The π population of C5 in proflavine from energy bounds alone

Proflavine, C₁₃H₁₁N₃, has the SMILES Nc1ccc2cc3ccc(N)cc3nc2c1, whose order numbers its heavy atoms. It is held planar, with these (y, z) in Å and their images under y → −y: N1 (4.80, 1.27), C2 (3.60, 0.58), C3 (3.64, −0.85), C4 (2.49, −1.58), C5 (1.21, −0.94), C6 (0, −1.64), C12 (−2.38, 1.23), C13 (−1.16, 0.51), N14 (0, 1.19), H on N1 (4.81, 2.28), H on N1 (5.68, 0.79). The other hydrogens lie on the outer bisectors, with C–H = 1.09 Å. Ĥ is the Coulomb Hamiltonian of 18 π electrons (92 more are frozen) in 11 orbitals: π₁² π₂² π₃² π₄² π₅² π₆² π₇² π₈² π₉² of Hartree–Fock (RHF) in 6-31G, and the lowest 2 of the 7 virtual π combinations closest to the STO-3G space. Its rounded integrals define a finite-basis problem, not the continuum one. Energies are in mEh, with totals counted from E(RHF) = −661.806 Eh. The Fock levels are π₁ −563, π₂ −530, π₃ −496 (23% each on N1 and N11), π₄ −433 (20% each on N1 and N11), π₅ −428 (23% on N14), π₆ −353 (17% on C6), π₇ −337 (17% each on C12 and C16), π₈ −268 (17% each on C5 and C7), π₉ −254, π₁₀ 128 (25% on C6) and π₁₁ 208 (20% each on C13 and C15). Percentages are uncertified weights of orbitals on atoms and, below, of vectors in excitations i → a of the RHF determinant (only the largest are listed).

ψ is the lowest of 620 ¹A₁ states (in C₂v), and A is the π population of C5, the number of electrons in its atomic orbital, averaged over its C₂v images. Operators are projected on these states. Atomic orbitals are the valence STO-3G functions, projected on all valence π orbitals, inactive ones included, and Löwdin-orthogonalized. Enclose ⟨A⟩ in ψ from the concavity of the lowest energy of Ĥ + λA, using a sharp floor under the second level and these trial states, found anew at each λ in fixed orbitals: Ritz vectors in the Hartree–Fock determinant's Krylov spaces. Bounds are rounded outwards. Widths are taken from the printed bounds; other table entries, intermediate steps and diagnostics use unrounded values.

As exceptions, the worked example's bounds on ⟨A⟩, its δ, each λ* and ratios quoted in the text come from the printed numbers. The Ritz bound U is rounded up, and Temple's L down.

Shell by shell, RHF gives 2×0.0910 (π₁) + 2×0.0196 (π₂) + 2×0.0389 (π₃) + 2×0.0948 (π₄) + 2×0.0718 (π₅) + 2×0.0472 (π₆) + 2×0.0006 (π₇) + 2×0.1689 (π₈) + 2×0.0053 (π₉) ≈ 1.076. A's spectrum lies between A₋ = 0 and A₊ = 1.33. With ψ as a trial state, the lowest ¹A₁ level of Ĥ + λ(A − 1.08) obeys E₀(λ) ≤ E₀(0) + λ(⟨A⟩ − 1.08). So ⟨A⟩ is enclosed by a Ritz bound U ≥ E₀(0) and Temple's L = E − σ²/(β − E) ≤ E₀(±λ), where E and σ are a trial state's mean energy and spread. β is the second level (at λ = 0, 87% π₉ → π₁₀) rounded down, and is proved by an untimed Cholesky factorization after lifting the lowest state. λ is in mEh.

Krylov 4 (4 functions) has U = −24.779. At λ = 50, L = −25.7808 − 13.919²/(210 + 25.7808) ≈ −26.603, so ⟨A⟩ ≥ 1.08 + (−26.603 + 24.779)/50 ≈ 1.043. At λ = −50, L = −24.6215 − 11.192²/(211 + 24.6215) ≈ −25.154, so ⟨A⟩ ≤ 1.08 + (−24.779 + 25.154)/50 ≈ 1.088.
λ | E | σ | β | L | ⟨A⟩
−200 | −28.822 | 16.4 | 205 | −29.966 | ≤ 1.106
−100 | −25.262 | 12.2 | 210 | −25.900 | ≤ 1.092
−50 | −24.622 | 11.2 | 211 | −25.154 | ≤ 1.088
−20 | −24.618 | 11.3 | 211 | −25.160 | ≤ 1.100
−10 | −24.683 | 11.5 | 211 | −25.241 | ≤ 1.127
0 | −24.780 | 11.7 | 211 | −25.363 | –
10 | −24.911 | 12.0 | 211 | −25.526 | ≥ 1.005
20 | −25.076 | 12.4 | 211 | −25.730 | ≥ 1.032
50 | −25.781 | 13.9 | 210 | −26.603 | ≥ 1.043
100 | −27.684 | 17.3 | 208 | −28.949 | ≥ 1.038
200 | −34.447 | 25.1 | 202 | −37.104 | ≥ 1.018

Summed over excited states, the uncertified curvature −E₀″(0) is χ = 2×0.0662²/236 (87% π₉ → π₁₀) + 2×0.158²/313 (44% π₆ → π₁₀) + 2×0.0899²/346 (49% π₈ → π₁₁) + 2×0.132²/464 (76% π₄ → π₁₁) + … ≈ 0.000363. If the uncertainty δ = U − L(0) = 0.584 and χ stayed constant, ±λ would give a width of 2δ/λ + χλ, which is least, 0.041, at λ* = √(1.168/0.000363) ≈ 57. Of the actual 0.045, rounding aside, about 43% comes from the errors of L, 41% from curvature and the rest from the error of U. Upper bounds E cannot replace L: doing so at λ = ±5 would claim [1.06774, 1.06942], and miss the true 1.06734.

For each trial space, trying round λ in a range set by λ*, the excitation gap and A's spread, and with the width in units of 0.00891, the distance from RHF's 1.07625 to the uncertified true 1.06734:
trial | dimension | ms each | δ | λ* | best λ tried | lower | upper | width
RHF | 1 | <0.1 | 99 | 740 | ±500 | 0.58 | A₊ | 84
Krylov 2 | 2 | 0.6 | 11 | 250 | ±200 | 0.94 | 1.17 | 26
Krylov 4 | 4 | 1 | 0.58 | 57 | ±50 | 1.043 | 1.088 | 5.1
Krylov 6 | 6 | 2 | 0.089 | 22 | ±20 | 1.058 | 1.075 | 1.9
Krylov 8 | 8 | 2 | 0.013 | 8.5 | ±10 | 1.0641 | 1.0704 | 0.71
Krylov 12 | 12 | 3 | 0.00013 | 0.85 | ±1 | 1.06702 | 1.06766 | 0.072

From Krylov 4 to Krylov 12, δ shrinks 4500-fold and the width 70-fold. The RHF value, 1.076253, is first excluded by Krylov 6, and Krylov 12 proves that correlation in this space lowers ⟨A⟩ by 0.00859 to 0.00924. Of the uncertified shift, −0.00891, changes of occupation (chiefly π₆ −0.008, π₈ −0.017, π₉ −0.020, π₁₀ +0.038 and π₁₁ +0.028) supply −0.00067. The other −0.00824 is off-diagonal, A_pq times the density matrix, with its largest terms from π₈–π₁₁ (2×0.135×(−0.0147) ≈ −0.0040), π₄–π₈ (2×0.127×(−0.00634) ≈ −0.0016) and π₄–π₁₁ (2×0.101×(−0.00344) ≈ −0.00069).